Free energy of a sixteen-vertex model on the square lattice

Each edge of the infinite square lattice is empty (0) or carries a bond (1). A vertex has Boltzmann weight 3 with one bond, three bonds or four bonds; 1 with two bonds in line; and is otherwise forbidden. Bound κ = lim Z^(1/N), where Z sums these weights on a rectangle of N vertices, with the outgoing edges free. The free energy per vertex is −kT ln κ.

Bounds are rounded outwards (lower ones down, upper ones up). Gaps and percentages come from the printed numbers.

Let λₙ and μₙ be the growth factors of Z per row on an open strip and on a cylinder, with rows of n vertices. Building Z column by column instead uses a matrix S that is symmetric, because the weights are mirror symmetric. Rayleigh's principle for S, with half of a strip as trial vector, gives κ^(n−m) ≥ λₙ/λₘ for even m < n, and tr Sⁿ gives κⁿ ≤ μₙ for even n (Calkin–Wilf).

Each growth factor is the top eigenvalue of a transfer matrix T, in which a row stands for the n edges that lead to the next. Rows equivalent under spatial symmetry form one class. Entry (i, j) sums the weights of all rows of class j that can follow one of class i. Rows that are forbidden, or that nothing can follow, are left out.

With no vertices a row is one free edge, so λ₀ = 2.
Strip of 1, on 0, 1: T = [7 6; 6 10], so λ₁ = (17 + 3√17)/2 ≈ 14.685.
Strip of 2, on 00, 01, 11: T = [25 42 18; 21 54 30; 18 60 52] has the characteristic factor x³ − 131x² + 2452x − 7200, so λ₂ ≈ 109.14.
Cylinder of 2, joined both ways round, on 00, 01, 11: T = [19 6 18; 3 39 12; 18 24 28] has the characteristic factor x³ − 86x² + 1735x − 4728, so μ₂ ≈ 57.032.
Strip of 3, on 000, 001, 010, 011, 101, 111: T = [88 150 75 126 63 54; 75 189 63 162 108 90; 75 126 129 216 54 90; 63 162 108 276 90 156; 63 216 54 180 180 156; 54 180 90 312 156 268] maps (24, 31, 31, 40, 40, 52) to (19455, 25092, 25185, 32634, 32394, 42322), so 25092/31 ≤ λ₃ ≤ 32634/40. Numerically, λ₃ ≈ 812.80.
Cylinder of 3, on 000, 001, 011, 111: T = [28 171 27 54; 57 75 180 36; 9 180 162 84; 54 108 252 136] maps (23, 30, 39, 51) to (9581, 12417, 16209, 21246), so 12417/30 ≤ μ₃ ≤ 21246/51. Numerically, μ₃ ≈ 415.46.
Strip of 4, on 0000, 0001, 0010, 0011, 0101, 0110, 0111, 1001, 1011, 1111: T = [313 528 528 450 450 225 378 225 378 162; 264 675 450 567 567 189 486 378 648 270; 264 450 678 567 576 387 648 189 486 270; 225 567 567 816 648 324 828 324 828 468; 225 567 576 648 810 324 828 324 810 468; 225 378 774 648 648 666 1116 162 540 468; 189 486 648 828 828 558 1428 270 936 804; 225 756 378 648 648 162 540 648 1080 468; 189 648 486 828 810 270 936 540 1404 804; 162 540 540 936 936 468 1608 468 1608 1384] maps (10, 13, 13, 17, 17, 17, 22, 17, 22, 29) to (61138, 78960, 79305, 102900, 102519, 103338, 134184, 102006, 133044, 174284), so 102006/17 ≤ λ₄ ≤ 61138/10. Numerically, λ₄ ≈ 6055.4.
Cylinder of 4, on 0000, 0001, 0011, 0101, 0111, 1111: T = [199 336 684 342 108 162; 84 759 396 198 729 108; 171 396 882 378 756 252; 171 396 756 495 756 252; 27 729 756 378 1242 408; 162 432 1008 504 1632 712] maps (13, 17, 22, 22, 29, 38) to (40159, 52308, 68175, 67977, 89214, 117098), so 89214/29 ≤ μ₄ ≤ 68175/22. Numerically, μ₄ ≈ 3083.8.

Each eigenvalue lies between a Rayleigh quotient and the largest ratio (Tv)ᵢ/vᵢ of a positive vector (Collatz–Wielandt), and what follows uses those enclosures unrounded, or the exact values. The table takes the best m, and gives the least gap so far in ln κ over the estimated entropy, Δ ≈ 0.978 per vertex.
n | m | κ ≥ | κ ≤ | gap/Δ | time
1 | 0 | 7.3423 | – | – | <0.01 s
2 | 0 | 7.3870 | 7.5520 | 2.3% | <0.01 s
3 | 2 | 7.4474 | – | 1.4% | <0.01 s
4 | 2 | 7.4487 | 7.4520 | 0.045% | <0.01 s
5 | 4 | 7.4504 | – | 0.022% | <0.01 s
6 | 4 | 7.450524 | 7.450602 | 0.0011% | <0.01 s
7 | 6 | 7.450573 | – | 0.00040% | <0.01 s
8 | 6 | 7.4505746 | 7.4505767 | 2.9×10⁻⁵% | <0.01 s
9 | 8 | 7.45057602 | – | 9.3×10⁻⁶% | <0.01 s
10 | 8 | 7.450576056 | 7.450576110 | 7.4×10⁻⁷% | 0.01 s

In ln κ, the row n = 4 lies 0.026% of Δ below the best lower bound and 0.020% above the best upper one, whereas the naive λ₄^(1/4) = 8.821 lies 17% above the upper.

Altogether 2.0082913523 ≤ ln κ ≤ 2.0082913597. Averaging each vertex weight independently, like Pauling, gives κ ≈ 4 × 29/16 = 7.2500, whose logarithm lies 2.8% of Δ below the lower bound.